Quantum energy of scalar vibrations on the Cairo pentagonal lattice with two types of bond at T = 1/4

The infinite Cairo pentagonal lattice has sites A to F in each cell (r₁,r₂). With a bare letter meaning cell 0, the bonds of type 1 are the translates of A–B, A–C, A–E(0,−1), B–C(1,0), B–D, B–F(0,−1), C–E, D–E and E–F(−1,0); those of type 2 are the translates of D–F. Each site has one displacement u, with mass 1 on A, C, D, F and 4 on B, E. Bonds have energy ½κ(u − u′)², with κ = 2 on type 1 and 1 on type 2. With ħ and Boltzmann's constant 1, bound W, the excess of the quantum over the classical mean energy per mode.

Bounds are rounded outwards (lower ones down, upper ones up), and the gaps between them come from the printed numbers.

W is the mean of g = T(y coth y − 1), y = 2√x, over the eigenvalues x = ω² of D, the matrix of force constants with each row divided by the mass of its site. As a sum of 2Tx/(x + ν²) over Matsubara frequencies ν, g(x) has derivatives of alternating sign. The absolute entries of D map the site weights (2, 1, 2, 1, 1, 1) to (20, 5, 20, 10, 5, 10), at most 10 times as much, so x ≤ 10.

Each of the two sites A and C has two springs of 2 to mass 4 and one spring of 2 to mass 1, so Dᵢᵢ = 6 and (D²)ᵢᵢ = 6² + 2×1 + 4 = 42.
Each of the two sites B and E has four springs of 2 to mass 1, so Dᵢᵢ = 2 and (D²)ᵢᵢ = 2² + 4×1 = 8.
Each of the two sites D and F has two springs of 2 to mass 4 and one spring of 1 to mass 1, so Dᵢᵢ = 5 and (D²)ᵢᵢ = 5² + 2×1 + 1 = 28.

For k = 0, 1, …, the moments mₖ = ⟨xᵏ⟩ begin 1, 13/3, 26, 526/3, 3776/3, 9416, 72514, 570180. The means of (10 − x)xᵏ begin 17/3, 52/3, 254/3, 1484/3, 9512/3, 21646.

A Gauss, Radau or Lobatto rule replaces the spectrum by a few weighted nodes with the same moments up to order K, fixing none, one or both ends of x's range as nodes. The others are the roots of a polynomial that is orthogonal under the weight which vanishes at those ends. The rule integrates a Hermite interpolant of g, whose remainder has one sign, so rules with a node at 0 give lower bounds and the others upper bounds.
K = 1: Lobatto gives (17/30) g(0) + (13/30) g(10), so W ≥ 0.576.
   Gauss gives g(13/3), so W ≤ 0.792.
K = 2: Radau gives (5/18) g(0) + (13/18) g(6), so W ≥ 0.704.
   Radau gives (289/354) g(52/17) + (65/354) g(10) ≈ 0.5111 + 0.2444, so W ≤ 0.756.
K = 3: Lobatto gives (269/1270) g(0) + 0.6937 g(127/26) + (377/3990) g(10) ≈ 0 + 0.593 + 0.126, so W ≥ 0.719.
   Gauss, from the roots of 65x² − 564x + 754, gives 0.50095 g(1.651) + 0.49905 g(7.026) ≈ 0.2004 + 0.5367, so W ≤ 0.738.
K = 4: Radau, from the roots of 377x² − 4030x + 8926, gives 0.1417 g(0) + 0.486635 g(3.13331) + 0.37168 g(7.5563) ≈ 0 + 0.30977 + 0.41795, so W ≥ 0.7277.
   Radau, from the roots of 807x² − 6010x + 6326, gives 0.4123849 g(1.268715) + 0.540647 g(6.17862) + 0.0469682 g(10) ≈ 0.134342 + 0.536841 + 0.062522, so W ≤ 0.7338.
K = 5: Lobatto, from the roots of 3163x² − 29422x + 53448, gives 0.11355 g(0) + 0.415334 g(2.4753) + 0.443024 g(6.8266) + 0.0280894 g(10) ≈ 0 + 0.2241 + 0.4680 + 0.0374, so W ≥ 0.7295.
   Gauss, from the roots of 1897x³ − 25765x² + 92522x − 63646, gives 0.31416 g(0.89730) + 0.4315 g(4.659) + 0.2543 g(8.026) ≈ 0.0771 + 0.3580 + 0.2967, so W ≤ 0.7318.
K = 6: Radau, from the roots of 5786x³ − 85385x² + 354886x − 355118, gives 0.06423 g(0) + 0.30866734 g(1.4669244) + 0.4076746 g(5.122570) + 0.2194259 g(8.167678) ≈ 0 + 0.1127226 + 0.3595362 + 0.2587006, so W ≥ 0.73095.
   Radau, from the roots of 182074x³ − 2312815x² + 7687874x − 4853662, gives 0.29211 g(0.82102) + 0.395027 g(4.26027) + 0.301866 g(7.62132) + 0.0109963 g(10) ≈ 0.066564 + 0.309131 + 0.341224 + 0.014638, so W ≤ 0.73156.

Gaps are relative to the last row's midpoint, W ≈ 0.731, and some odd K are skipped.
K | W ≥ | W ≤ | gap/W
6 | 0.73095 | 0.73156 | 0.083%
7 | 0.73111 | 0.73135 | 0.033%
8 | 0.731222 | 0.731304 | 0.011%
10 | 0.7312467 | 0.7312539 | 0.00098%
12 | 0.73125033 | 0.73125132 | 0.00014%
13 | 0.73125052 | 0.73125088 | 4.9×10⁻⁵%
These rules and 20 exact moments took 0.1 s. The Wigner–Kirkwood series begins 13/9 − 104/45 + 16832/2835 − 241664/14175 ≈ −11.98, with growing terms. Over a range of T, K = 8 gives:
T | W ≥ | W ≤
1 | 0.329922 | 0.329923
1/2 | 0.542496 | 0.542497
1/4 | 0.731222 | 0.731304
1/8 | 0.8467 | 0.8483
1/16 | 0.9068 | 0.9104

Taking diagonal elements on D alone, with moments 1, 5, 28, 164, 990, 6114, …, bounds its kinetic energy per coordinate: 0.547009771 ≤ ⟨p²/2m⟩ ≤ 0.547009819, where classically it is 1/8.